Entropy of the four-colouring problem on a two-dimensional net with coordination 3 and 5

The infinite net has sites A, B, C and D in each cell (x,y). The bonds are A–B, A–C, A–C(0,−1), B–D, B–D(0,−1), C–C(0,1), C–D(−1,0) and their translates, where a bare letter means cell 0. Each site has one of the colours a, b, c, d, and δᵢⱼ is 1 for equal colours and 0 otherwise. The Boltzmann weight has a factor (1 − δᵢⱼ) for each bond. Z sums these weights on a box of N sites with free boundaries. Bound p = lim (ln Z)/N, the entropy per site.

Bounds are rounded outwards (lower ones down, upper ones up). Gaps and percentages come from the printed numbers.

Label sublattices by y mod 2, and give the states a, b, c, d independent probabilities (0, 0, 1/2, 1/2) on A and D; (1/2, 1/2, 0, 0) on B; (0, 1, 0, 0) on C₀; (1, 0, 0, 0) on C₁, which breaks no exclusion. No state has an entropy above p, so p ≥ 0.5198.

Order the sites by y, then x, then letter, and write the weight as a product of one factor W per site, which depends on that site and on a few earlier ones, its shield. Summing over the last site turns its W into a number R(shield), and so on backwards, so each site multiplies Z by between min R and max R. Moving a positive factor from some sites in one W to their translates in another leaves p unchanged, and can make R more even. Each site is numbered 0, and its shield 1, 2, … is the first k of its list, but always includes those before the semicolon, with which it interacts.
A: C(0,−1); D(−1,0), D(0,−1), C(1,−1), C(−1,0), D(1,−1), C(2,−1)
B: A, D(0,−1); C(1,−1), D(−1,0), C(0,−1), D(1,−1), C(2,−1)
C: A, D(−1,0), C(0,−1); B, C(−1,0), C(1,−1), D(1,−1)
D: B; C(1,−1), C, D(1,−1), C(2,−1), D(−1,0), C(−1,0)
Shield states are listed up to permuting the colours. States that break an exclusion within the shield cannot occur, and are left out.

With nothing moved, only the sites that interact with site 0 matter.
A: W = (1 − δ₀₁), and R = 3 always.
B: W = (1 − δ₀₁)(1 − δ₀₂), so R(aa) = 3, R(ab) = 2.
C: With the exclusion already obeyed on 1–3, W = (1 − δ₀₁)(1 − δ₀₂)(1 − δ₀₃), so R(aab) = R(abb) = 2, R(abc) = 1.
D: W = (1 − δ₀₁), and R = 3 always.
Hence 3 × 2 × 1 × 3 ≤ e^(4p) ≤ 3 × 3 × 2 × 3, and 0.722 ≤ p ≤ 0.998.

At k = 2, move factors from 1,2 of A to 2,0 of D; 1,2 of C to 0,2 of A and 2,3 of C to 0,2 of D.
A: W = (1 − δ₀₁) · (4/3)^δ₁₂ · 2^δ₀₂, and R = 3×4/3 = 4 always.
B: W = (1 − δ₀₁)(1 − δ₀₂), so R(aa) = 3, R(ab) = 2.
C: With the exclusion already obeyed on 1–3, W = (1 − δ₀₁)(1 − δ₀₂)(1 − δ₀₃) · (1/2)^(δ₁₂ + δ₂₃), and R = 2×1/2 = 1 always.
D: W = (1 − δ₀₁) · (3/4)^δ₀₂ · 2^δ₀₂, so R(aa) = 3, R(ab) = 3/2 + 2 = 7/2.
Hence 4 × 2 × 1 × 3 ≤ e^(4p) ≤ 4 × 3 × 1 × 7/2, and 0.794 ≤ p ≤ 0.935.

At k = 3, move factors from 1,2 of A to 2,0 of D; 1,3 of A to 3,0 of D; 1,2 of B to 0,3 of A; 1,2 of C to 0,2 of A; 2,3 of C to 0,2 of D and 1,2 of D to 0,3 of B.
A: W = (1 − δ₀₁) · (7/5)^δ₁₂ · (9/8)^δ₁₃ · (10/7)^δ₀₃ · 2^δ₀₂, so R(aaa) = 3×63/40 = 189/40, R(aab) = 2 + 2×7/5 = 24/5, R(aba) = 9/4 + 2×9/8 = 9/2, R(abb) = 20/7 + 2 = 34/7, R(abc) = 2 + 10/7 + 1 = 31/7.
B: With the exclusion already obeyed on 2–3, W = (1 − δ₀₁)(1 − δ₀₂) · (7/10)^δ₁₂ · (7/8)^δ₀₃, so R(aab) = 49/80 + 2×7/10 = 161/80, R(aba) = 2, R(abc) = 7/8 + 1 = 15/8.
C: With the exclusion already obeyed on 1–3, W = (1 − δ₀₁)(1 − δ₀₂)(1 − δ₀₃) · (1/2)^(δ₁₂ + δ₂₃), and R = 2×1/2 = 1 always.
D: W = (1 − δ₀₁) · (5/7)^δ₀₂ · (8/9)^δ₀₃ · 2^δ₀₂ · (8/7)^δ₁₂, so R(aaa) = R(aba) = 3×8/7 = 24/7, R(aab) = 64/63 + 2×8/7 = 208/63, R(abb) = 80/63 + 2 = 206/63, R(abc) = 10/7 + 8/9 + 1 = 209/63.
Hence 31/7 × 15/8 × 1 × 206/63 ≤ e^(4p) ≤ 34/7 × 161/80 × 1 × 24/7, and 0.825 ≤ p ≤ 0.878.

At k = 4, move factors from 1,2 of A to 2,0 of D; 2,3 of A to 0,4 of D; 1,3 of A to 3,0 of D; 1,2 of B to 0,3 of A; 1,3 of B to 0,4 of A; 1,2 of C to 0,2 of A; 2,3 of C to 0,2 of D and 1,2 of D to 0,3 of B.
A: With the exclusion already obeyed on 3–4, W = (1 − δ₀₁) · (11/8)^δ₁₂ · (26/27)^δ₂₃ · (10/9)^δ₁₃ · (20/13)^δ₀₃ · (16/15)^δ₀₄ · 2^δ₀₂, so R(aaab) = 1.5693 + 2×1.4712 ≈ 4.512, R(aaba) = 4.865, R(aabc) = 2.115 + 1.467 + 1.375 = 4.957, R(abab) = 4.593, R(abac) = 4.519, R(abba) = 4.889, R(abbc) = 4.953, R(abca) = 4.538, R(abcb) = 4.672, R(abcd) = 4.605.
B: With the exclusion already obeyed on 2–3, W = (1 − δ₀₁)(1 − δ₀₂) · (13/20)^δ₁₂ · (15/16)^δ₁₃ · (7/8)^δ₀₃, so R(aaba) = R(aabb) = R(aabc) = 91/160 + 2×13/20 = 299/160, and otherwise R = 15/8.
C: With the exclusion already obeyed on 1–3 and 1–4, W = (1 − δ₀₁)(1 − δ₀₂)(1 − δ₀₃) · (1/2)^(δ₁₂ + δ₂₃), and R = 2×1/2 = 1 always.
D: W = (1 − δ₀₁) · (8/11)^δ₀₂ · (27/26)^δ₀₄ · (9/10)^δ₀₃ · 2^δ₀₂ · (8/7)^δ₁₂, so R(aaaa) = 3.429, R(aaab) = 3.473, R(aaba) = 3.314, R(aabb) = 3.354, R(aabc) = 3.358, R(abaa) = 3.455, R(abab) = 1.510 + 2 = 3.510, R(abac) = 3.493, R(abba) = 1.309 + 2 = 3.309, R(abbb) = 3.359, R(abbc) = 3.348, R(abca) = 3.355, R(abcb) = 3.410, R(abcc) = 3.389, R(abcd) = 3.393.
Hence, rounding outwards, 4.511 × 299/160 × 1 × 3.309 ≤ e^(4p) ≤ 4.958 × 15/8 × 1 × 3.511, and 0.832 ≤ p ≤ 0.872.

Next, arbitrary moved factors are optimized for each side separately, the lower one by a local search. The upper bound is then the Markov entropy decomposition, which replaces the entropy per site by that of a site given its shield. Gaps are relative to Δ ≈ 0.851, the midpoint of the best bounds.
k | shield states | p ≥ | p ≤ | gap/Δ | time
1 | 7 | 0.722 | 0.998 | 32% | 0.09 s
2 | 9 | 0.794 | 0.935 | 17% | 0.09 s
3 | 16 | 0.834 | 0.877 | 5.1% | 0.1 s
4 | 42 | 0.838 | 0.860 | 2.6% | 0.1 s
5 | 124 | 0.8459 | 0.8552 | 1.1% | 0.2 s
6 | 436 | 0.8500 | 0.8523 | 0.27% | 0.3 s
7 | 1,468 | 0.8508 | 0.8520 | 0.14% | 2 s

The Bethe approximation, 0.8829, lies 3.6% of Δ above the best upper bound. At k = 6, the upper bound is 0.998 with nothing moved, no better with one-site factors, 0.8584 with pairs, 0.8540 with triples, 0.8524 with four-site factors and 0.8523 with all.